Weighted clusters for the spin-1/2 Heisenberg model on the J₁–J₂ pyrochlore lattice, J = (1, 0.6)

Spins 1/2 sit on the infinite J₁–J₂ pyrochlore lattice. Its 3D cell has four sites (A1 to A4), and A2(0,0,1) is A2 shifted by (0,0,1) cells. Each cell's 36 bonds form two symmetry classes:
class 1, J₁ = 1: A1–A2, A1–A2(0,0,1), A1–A3, A1–A3(1,0,0), A1–A4, A1–A4(0,1,0), A2–A3(1,0,0), A2–A3(0,0,−1), A2–A4(0,1,0), A2–A4(0,0,−1), A3–A4, A3–A4(−1,1,0) (first neighbours, making a connected net)
class 2, J₂ = 0.6: A1–A2(−1,0,0), A1–A2(0,−1,0), A1–A2(1,0,1), A1–A2(0,1,1), A1–A3(0,1,0), A1–A3(0,0,−1), A1–A3(1,−1,0), A1–A3(1,0,1), A1–A4(1,0,0), A1–A4(0,0,−1), A1–A4(−1,1,0), A1–A4(0,1,1), A2–A3, A2–A3(0,1,0), A2–A3(1,0,−1), A2–A3(1,−1,−1), A2–A4, A2–A4(1,0,0), A2–A4(0,1,−1), A2–A4(−1,1,−1), A3–A4(−1,0,0), A3–A4(0,1,0), A3–A4(−1,0,−1), A3–A4(0,1,1) (second neighbours, making a connected net)
H = Σ J Sᵢ·Sⱼ counts each bond once, with ħ = 1. Bound the ground-state energy per site, e.

Bounds are rounded outwards (lower ones down, upper ones up). Gaps and percentages come from the printed numbers.

Let c₁, c₂ be the means of ⟨S·S⟩ over each class. Then e = 3c₁ + 3.6 c₂. Adding angular momenta shows 3c₂ ≥ −3/4 on a triangle (A1, A2(−1,0,0), A3(0,0,−1)) and 12c₁ + 6c₂ ≥ −3 on a complete multipartite graph of 1 + 2 + 2 + 2 sites (A1, A2, A2(0,0,1), A3, A3(1,0,0), A4, A4(0,1,0)). Multiplying by 0.7 and 0.25 and summing gives e ≥ −1.2750.

Any state bounds e from above. These repeat a unit along the given cell vectors, perhaps with commuting or disjoint gates on top, so that interval arithmetic can evaluate them on the infinite lattice.
optimized unit | repeated by | e ≤
four unentangled spins | (1,0,0) (0,1,0) (0,0,1) | −0.55 + 10⁻⁶
four spins with 36 commuting gates exp(−iθSᶻSᶻ), one a bond, in local axes | (1,0,0) (0,1,0) (0,0,1) | −0.6835
one 16-site cluster | (1,1,1) (1,0,2) (1,−1,−1) | −0.6364
one 16-site cluster joined by four 4-site gates | (1,0,2) (1,0,0) (1,−2,0) | −0.6710

For Anderson's cluster bound, spread one cell's total couplings, 12 for c₁ and 14.4 for c₂, over the matching terms in a cluster, to make an operator W. Averaged over its symmetry copies, ⟨W⟩ = 4e in the ground state, so e ≥ λ/4 for its lowest eigenvalue λ. The weights can be tuned, and other terms added with weights that cancel over equivalent places, since neither changes that average. These are six of 50 clusters tried with tuned weights, each the best trade-off of bound and simplicity in its size range, except V, picked as a weaker contrast:
I, a triangle with two of its 33 neighbours: A1, A2, A4, A3, A3(1,0,0)
II, a tetrahedron with four of its 37 neighbours: A1, A2, A3, A4, A3(1,0,0), A4(0,1,0), A3(0,1,0), A4(1,0,0)
III, A1 with ten of its 18 neighbours: A1, A2, A3, A4, A2(0,0,1), A3(1,0,0), A4(0,1,0), A3(0,0,−1), A4(0,0,−1), A2(−1,0,0), A2(0,−1,0)
IV, a triangle with ten of its 33 neighbours: A1, A2, A4, A3, A3(1,0,0), A2(0,0,1), A4(0,1,0), A2(0,−1,0), A4(0,0,−1), A3(0,0,−1), A3(1,−1,0), A2(−1,0,0), A4(1,0,0)
V, A1 with six of its 18 neighbours and six further sites: A1, A2, A3, A4, A2(0,0,1), A3(1,0,0), A4(0,1,0), A1(1,0,0), A1(−1,0,0), A1(0,1,0), A1(0,−1,0), A1(0,0,1), A1(0,0,−1)
VI, a class-1 tetrahedron with twelve of its 36 neighbours: A1, A2, A3(1,0,0), A4(0,1,0), A3, A4, A1(1,0,0), A1(0,1,0), A1(0,0,−1), A2(0,0,1), A3(0,1,0), A3(0,0,−1), A4(1,0,0), A4(0,0,−1), A2(1,0,1), A2(0,1,1)

The table has certified lower bounds on e, with the number of free weights in brackets. The gap is from a row's best bound to the best trial state's energy, relative to that energy's magnitude, 0.6835.
cluster | sites | bonds by class | equal weights | tuned weights | added pair terms | added four-site terms | gap | seconds
I | 5 | 6+3 | −1.8058 | −1.4529 (3) | none free | −1.4013 (4) | 105% | <0.1
II | 8 | 11+8 | −1.6550 | −1.1653 (9) | −1.1541 (10) | −1.1045 (43) | 62% | 0.4
III | 11 | 17+16 | −1.2572 | −1.0136 (17) | −1.0014 (25) | not run | 47% | 1
IV | 13 | 20+21 | −1.1950 | −0.9309 (20) | −0.9270 (34) | not run | 36% | 3
V | 13 | 18+18 | −1.4334 | −1.0988 (3) | −1.0805 (4) | −1.0661 (14) | 56% | 2
VI | 16 | 30+24 | −1.0503 | −0.9604 (2) | none free | not run | 41% | 18
On IV, tuned weights close 52% of the gap from −1.1950 and added pair terms 0.76%. The 11 sites of III beat the 13 of V by 0.0647.

Number the sites of VI from 1 to 16. Each row's terms share its weight evenly.
for | terms | equal weight | mean in a ground state of that W | tuned weight
c₁ | 1–2, 1–3, 1–4, 2–3, 2–4, 3–4 | 2.4 | 0.192 | 6.58
c₁ | 1–5, 1–6, 1–10, 2–9, 2–12, 2–14, 3–7, 3–13, 3–15, 4–8, 4–11, 4–16 | 4.8 | −0.251 | 3.22
c₁ | 5–6, 5–10, 6–10, 7–13, 7–15, 8–11, 8–16, 9–12, 9–14, 11–16, 12–14, 13–15 | 4.8 | 0.227 | 2.2
c₂ | 1–11, 1–12, 1–13, 1–14, 1–15, 1–16, 2–5, 2–6, 2–7, 2–8, 2–11, 2–13, 3–6, 3–8, 3–9, 3–10, 3–14, 3–16, 4–5, 4–7, 4–9, 4–10, 4–12, 4–15 | 14.4 | −0.316 | 14.4
Equal weights let c₁ be −0.251 on 1–5 but 0.227 on the equivalent 5–6. Tuning gives these two terms the weights 0.27 and 0.18, and both means become −0.044 in a mixture of the tuned W's lowest states. For total Sᶻ = 0, 1, 2, 3, 4, W's lowest levels are −3.8414, −3.8410, −3.8410, −3.8410, −3.8410, and no other sector goes below the least of them. With these rounded weights, interval Cholesky factorization proves W ≥ −3.8415, so e ≥ −0.9604.

The best lower bound is the table's entry for IV with added pair terms, whose certificate isn't printed. So −0.9270 ≤ e ≤ −0.6835, which is 0.1335 to 0.3770 below the unentangled state's −0.55.
uncertified mean | optimum of cluster IV | best trial state | difference × coefficient in e
c₁ | −0.0933 | −0.1128 | −0.0585
c₂ | −0.1797 | −0.0959 | 0.3017
The last column adds up to 0.2432, which differs from cluster IV's gap of 0.2435 owing to rounding.

Retuning cluster IV, without added terms, at other values of J₂ gives these bounds, beside its uncertified means:
J₂ | e ≥ | c₁ | c₂
0.2 | −0.5987 | −0.17 | −0.07
0.4 | −0.7321 | −0.13 | −0.14
0.8 | −1.1578 | −0.07 | −0.20
1 | −1.3968 | −0.06 | −0.20
1.4 | −1.8920 | −0.04 | −0.21
Used as a trial state at another J₂, the original ground state has energy e + (6c₂)(J₂ − 0.6), which can't be below that row's bound. Since e ≤ −0.6835, J₂ = 1.4 gives c₂ ≥ (−1.8920 + 0.6835)/4.8 ≥ −0.252 and J₂ = 0.2 gives c₂ ≤ (−0.5987 + 0.6835)/(−2.4) ≤ −0.035.